How much do the electrons of Lr¹⁴⁺ repel?

The lawrencium ion Lr¹⁴⁺ has 89 electrons and a fixed nucleus, with H = Σᵢ(−½∇ᵢ² − 103/rᵢ) + W (continuum, nonrelativistic, atomic units), where W sums 1/rᵢⱼ over 3916 pairs. Bound ⟨W⟩ and ⟨Σ1/rᵢ⟩ in an exact ground state, of energy E.

Bounds are rounded outwards (lower ones down, upper ones up). The gap and percentages come from the printed numbers.

The Hartree–Fock determinant [Xe] 4f¹⁴ 5d¹⁰ 5f¹¹ ⁴I° gives E ≤ −33500. So for any number t, a lower bound L on H + tW gives, in the ground state, t⟨W⟩ ≥ L − E ≥ L + 33500. Smearing the 89 electrons to Gaussians of width s lowers their repulsion, and their difference from a screening charge (charges q shaped like exp(−r²/a²)) has a positive Coulomb energy. Dropping that square gives Onsager's inequality W ≥ Σᵢu(rᵢ) − D, with u(r) = maxₛ[Σq erf(r/√(a² + s²))/r − 1/(√(2π)s)] and D = ΣΣqq′/√(π(a² + a′²)). That leaves independent electrons, whose lowest levels we add up. At t = 0, (q, a) = (3.2, 0.019), (13.3, 0.067), (34.4, 0.2), (37.6, 0.56) gives D ≤ 12088.56 (the unrounded sum of self-energies near 215, 1053, 2360, 1007 and cross terms near 690, 618, 242, 2448, 1001, 2454). At a few radii, with one term for each Gaussian and the smeared electron's self-energy last, adding the terms as rounded:

r | best s | u(r) | screened charge 103 − ru
0.01 | 0.011 | 154 + 219 + 194 + 76 − 36 = 607 | 96.9
0.03 | 0.016 | 97 + 205 + 192 + 76 − 25 = 545 | 86.7
0.1 | 0.034 | 32.0 + 125.0 + 176.9 + 74.8 − 11.7 = 397.0 | 63.3
0.3 | 0.081 | 10.7 + 44.3 + 109.0 + 68.5 − 4.9 = 227.6 | 34.7
1 | 0.30 | 3.20 + 13.30 + 34.40 + 36.62 − 1.33 = 86.19 | 16.8

Lower bounds on the filled levels of −½∇² − 103/r + u are 1s² −4712.90, 2s² −850.27, 2p⁶ −828.26, 3s² −231.71, 3p⁶ −220.19, 3d¹⁰ −198.03, 4s² −69.79, 4p⁶ −64.13, 4d¹⁰ −53.33, 4f¹⁴ −38.21, 5s² −23.24, 5p⁶ −20.83, 5d¹⁰ −16.41, 5f¹¹ −10.86, so E ≥ −21908.38 − 12088.56 ≥ −33997. That gap, 497 or 1.5% of the upper bound's size, gets divided by t, so t can't be small, while a large t distorts the atom.

The ground state's kinetic energy is |E| (virial theorem), so rescaling it gives the sharper 2|E| − t⟨W⟩ ≤ 2√(|E||L|). As |E| − √(|E||L|) grows with |E| here, 33500 may stand for |E|. The table shows both versions.

t | L | ⟨W⟩, plain | ⟨W⟩, rescaled
−1 | −48590 | ≤ 15090 | ≤ 13692
−0.95 | −47720 | ≤ 14969 | ≤ 13648
−0.7 | −43585 | ≤ 14408 | ≤ 13461
−0.5 | −40537 | ≤ 14074 | ≤ 13404
−0.3 | −37730 | ≤ 14100 | ≤ 13681
−0.2 | −36420 | ≤ 14600 | ≤ 14296
−0.1 | −35174 | ≤ 16740 | ≤ 16536
0.07 | −33218 | ≥ 4028 | ≥ 4037
0.15 | −32381 | ≥ 7460 | ≥ 7523
0.2 | −31887 | ≥ 8065 | ≥ 8164
0.3 | −30963 | ≥ 8456 | ≥ 8623
0.5 | −29386 | ≥ 8228 | ≥ 8497
0.7 | −28167 | ≥ 7618 | ≥ 7948

At t = −0.5, with u and D multiplied by 0.5, (q, a) = (2.3, 0.016), (9.8, 0.051), (30.5, 0.14), (46, 0.34) gives 0.5D ≤ 7726.89 (the unrounded sum of self-energies near 66.0, 376, 1325, 1241 and cross terms near 238, 281, 175, 1132, 740, 2153) and, per electron, the lower bounds 1s² −4965.85, 2s² −1050.54, 2p⁶ −1038.18, 3s² −380.46, 3p⁶ −373.39, 3d¹⁰ −359.87, 4s² −178.10, 4p⁶ −174.11, 4d¹⁰ −166.50, 4f¹⁴ −155.86, 5s² −100.34, 5p⁶ −98.13, 5d¹⁰ −93.96, 5f¹¹ −88.30, so H + tW ≥ −32810.08 − 7726.89 ≥ −40537. Hence ⟨W⟩ ≤ 2(33500 − √(33500 × 40537))/(−0.5) ≤ 13404.

At t = 0.3, with u and D multiplied by 1.3, (q, a) = (4.1, 0.022), (16.3, 0.082), (37, 0.27), (22.9, 0.9) gives 1.3D ≤ 12201.46 (the unrounded sum of self-energies near 396, 1680, 2630, 302 and cross terms near 1155, 821, 153, 3135, 606, 1323) and, per electron, the lower bounds 1s² −4612.08, 2s² −777.08, 2p⁶ −749.94, 3s² −184.22, 3p⁶ −170.80, 3d¹⁰ −145.07, 4s² −39.38, 4p⁶ −33.45, 4d¹⁰ −22.36, 4f¹⁴ −7.38, 5s² −5.38, 5p⁶ −3.38, 5d¹⁰ −0.19, 11 at the edge of the continuum −0.01, so H + tW ≥ −18761.33 − 12201.46 ≥ −30963. Hence ⟨W⟩ ≥ 2(33500 − √(33500 × 30963))/0.3 ≥ 8623.

So 8623 ≤ ⟨W⟩ ≤ 13404, around the determinant's 11702. The width is 41% of that value and 9.6 times the energy gap, and rescaling removed 15% of the plain interval. The virial theorem also gives 103⟨Σ1/rᵢ⟩ = ⟨W⟩ + 2|E|, so ⟨Σ1/rᵢ⟩ is between (8623 + 67000)/103 ≥ 734 and (13404 + 67994)/103 ≤ 791. The determinant has 2 × 102.4 + 2 × 24.4 + 6 × 24.5 + 2 × 9.7 + 6 × 9.7 + 10 × 9.7 + 2 × 4.5 + 6 × 4.4 + 10 × 4.3 + 14 × 4.1 + 2 × 2.2 + 6 × 2.1 + 10 × 1.9 + 11 × 1.6 ≈ 765, subshell by subshell. The ratio of repulsion to nuclear attraction, ⟨W⟩/(⟨W⟩ + 2|E|), lies between 0.112 and 0.167.